Local energies for a lattice exciton on a square with a triangular roof

The bonds ⟨ij⟩ are 1–2, 1–4, 1–5, 2–3, 2–5, 3–4. An electron hops with amplitude −t and a hole with −t′. They have energy U on the same site and V on bonded sites. Enclose the lowest eigenvalue E₀ for
  (a) t = 1; t′ = 2; U = −4; V = −1
  (b) t = 3 on 3–4, 2 on 1–5, 2–5 and 1 elsewhere; t′ = 3 on 1–2, 1–5, 2–5 and 4 elsewhere; U = −8; V = −1

Bounds are rounded outwards (lower ones down, upper ones up). Percentages come from the rounded numbers as printed.

(a) Let ψ depend on the particles' sites, in the order named. No off-diagonal element is positive, so by Perron–Frobenius some ground state is nonnegative and has every symmetry. Up to the site permutation (1 2)(3 4), the amplitudes (with their weights) are ψ₁ on [1,1] (2), ψ₂ on [1,2] (2), ψ₃ on [1,3] (2), ψ₄ on [1,4] (2), ψ₅ on [1,5] (2), ψ₆ on [3,1] (2), ψ₇ on [3,2] (2), ψ₈ on [3,3] (2), ψ₉ on [3,4] (2), ψ₁₀ on [3,5] (2), ψ₁₁ on [5,1] (2), ψ₁₂ on [5,3] (2), ψ₁₃ on [5,5] (1). The weight w counts the configurations that share an amplitude. H is symmetric for the squared norm Σ wψ², and ⟨H⟩ = Σ wψ(Hψ)/Σ wψ². On the amplitudes, H acts as
  (Hψ)₁ = −4ψ₁ − 3ψ₂ − 2ψ₄ − 2ψ₅ − ψ₇ − ψ₁₁
  (Hψ)₂ = −3ψ₁ − ψ₂ − 2ψ₃ − 2ψ₅ − ψ₆ − ψ₁₁
  (Hψ)₃ = −2ψ₂ − 3ψ₄ − ψ₉ − ψ₁₂
  (Hψ)₄ = −2ψ₁ − 3ψ₃ − ψ₄ − ψ₈ − ψ₁₂
  (Hψ)₅ = −2ψ₁ − 2ψ₂ − 2ψ₅ − ψ₁₀ − ψ₁₃
  (Hψ)₆ = −ψ₂ − 3ψ₇ − 2ψ₉ − 2ψ₁₀
  (Hψ)₇ = −ψ₁ − 3ψ₆ − ψ₇ − 2ψ₈ − 2ψ₁₀
  (Hψ)₈ = −ψ₄ − 2ψ₇ − 4ψ₈ − 3ψ₉
  (Hψ)₉ = −ψ₃ − 2ψ₆ − 3ψ₈ − ψ₉
  (Hψ)₁₀ = −ψ₅ − 2ψ₆ − 2ψ₇ − ψ₁₀
  (Hψ)₁₁ = −ψ₁ − ψ₂ − 3ψ₁₁ − 2ψ₁₂ − 2ψ₁₃
  (Hψ)₁₂ = −ψ₃ − ψ₄ − 2ψ₁₁ − 2ψ₁₂
  (Hψ)₁₃ = −2ψ₅ − 4ψ₁₁ − 4ψ₁₃
The row sums are −13, −10, −7, −8, −8, −8, −9, −10, −7, −6, −9, −6, −10, so E₀ ≥ −13 (Gershgorin).

For any positive ψ, the lowest level is a weighted average of the entry-by-entry ratios Hψ/ψ, as the overlap of ψ with that nonnegative ground state shows. So the least ratio is a lower bound (Barta), while ⟨H⟩ is an upper bound. ψ = (4, 3, 2, 2, 3, 2, 2, 2, 2, 2, 3, 2, 3) gives Hψ = (−40, −30, −16, −20, −25, −17, −20, −20, −14, −13, −26, −14, −30), with ratios of about −10, −10, −8, −10, −8.33, −8.5, −10, −10, −7, −6.5, −8.67, −7, −10. The least gives E₀ ≥ −10, and ⟨H⟩ = (−320 − 180 − 64 − 80 − 150 − 68 − 80 − 80 − 56 − 52 − 156 − 56 − 90)/(32 + 18 + 8 + 8 + 18 + 8 + 8 + 8 + 8 + 8 + 18 + 8 + 9) = −1432/159 ≤ −9.0062.

ψ = (18, 13, 7, 9, 11, 7, 8, 8, 6, 5, 11, 6, 13) gives Hψ = (−170, −121, −65, −80, −102, −59, −73, −75, −51, −46, −102, −50, −118), with ratios of about −9.44, −9.31, −9.29, −8.89, −9.27, −8.43, −9.125, −9.375, −8.5, −9.2, −9.27, −8.33, −9.08. The least gives E₀ ≥ −85/9 ≥ −9.4445, and ⟨H⟩ = (−6120 − 3146 − 910 − 1440 − 2244 − 826 − 1168 − 1200 − 612 − 460 − 2244 − 600 − 1534)/(648 + 338 + 98 + 162 + 242 + 98 + 128 + 128 + 72 + 50 + 242 + 72 + 169) ≤ −9.1965.

Hence −9.4445 ≤ E₀ ≤ −9.1965, a gap of 4.8% of the trial energy's depth below the best unsymmetrized configuration (at −4). Numerically (uncertified) E₀ ≈ −9.2128, so the lower bound has 93% of the slack.

(b) Now
  (Hψ)₁ = −8ψ₁ − 4ψ₂ − 4ψ₄ − 3ψ₅ − ψ₇ − 2ψ₁₁
  (Hψ)₂ = −4ψ₁ − ψ₂ − 4ψ₃ − 3ψ₅ − ψ₆ − 2ψ₁₁
  (Hψ)₃ = −4ψ₂ − 5ψ₄ − ψ₉ − 2ψ₁₂
  (Hψ)₄ = −4ψ₁ − 5ψ₃ − ψ₄ − ψ₈ − 2ψ₁₂
  (Hψ)₅ = −3ψ₁ − 3ψ₂ − 2ψ₅ − ψ₁₀ − 2ψ₁₃
  (Hψ)₆ = −ψ₂ − 6ψ₇ − 4ψ₉ − 3ψ₁₀
  (Hψ)₇ = −ψ₁ − 6ψ₆ − ψ₇ − 4ψ₈ − 3ψ₁₀
  (Hψ)₈ = −ψ₄ − 4ψ₇ − 8ψ₈ − 7ψ₉
  (Hψ)₉ = −ψ₃ − 4ψ₆ − 7ψ₈ − ψ₉
  (Hψ)₁₀ = −ψ₅ − 3ψ₆ − 3ψ₇ − 3ψ₁₀
  (Hψ)₁₁ = −2ψ₁ − 2ψ₂ − 4ψ₁₁ − 4ψ₁₂ − 3ψ₁₃
  (Hψ)₁₂ = −2ψ₃ − 2ψ₄ − 4ψ₁₁ − 4ψ₁₂
  (Hψ)₁₃ = −4ψ₅ − 6ψ₁₁ − 8ψ₁₃
The row sums are −22, −15, −12, −13, −11, −14, −15, −20, −13, −10, −15, −12, −18, so E₀ ≥ −22.

ψ = (6, 4, 3, 4, 3, 3, 4, 6, 4, 2, 4, 3, 5) gives Hψ = (−101, −60, −46, −55, −48, −50, −58, −96, −61, −30, −63, −42, −76), with ratios of about −16.83, −15, −15.33, −13.75, −16, −16.67, −14.5, −16, −15.25, −15, −15.75, −14, −15.2. The least gives E₀ ≥ −101/6 ≥ −16.8334, and ⟨H⟩ = (−1212 − 480 − 276 − 440 − 288 − 300 − 464 − 1152 − 488 − 120 − 504 − 252 − 380)/(72 + 32 + 18 + 32 + 18 + 18 + 32 + 72 + 32 + 8 + 32 + 18 + 25) = −6356/409 ≤ −15.5403.

ψ = (19, 12, 8, 10, 9, 9, 11, 17, 11, 6, 11, 7, 13) gives Hψ = (−300, −178, −123, −157, −143, −140, −170, −267, −174, −87, −173, −108, −206), with ratios of about −15.79, −14.83, −15.375, −15.7, −15.89, −15.56, −15.45, −15.71, −15.82, −14.5, −15.73, −15.43, −15.85. The least gives E₀ ≥ −143/9 ≥ −15.8889, and ⟨H⟩ = (−11400 − 4272 − 1968 − 3140 − 2574 − 2520 − 3740 − 9078 − 3828 − 1044 − 3806 − 1512 − 2678)/(722 + 288 + 128 + 200 + 162 + 162 + 242 + 578 + 242 + 72 + 242 + 98 + 169) ≤ −15.6006.

Hence −15.8889 ≤ E₀ ≤ −15.6006, a gap of 3.8% of the trial energy's depth below the best unsymmetrized configuration (at −8). Numerically E₀ ≈ −15.6093, so the lower bound has 97% of the slack.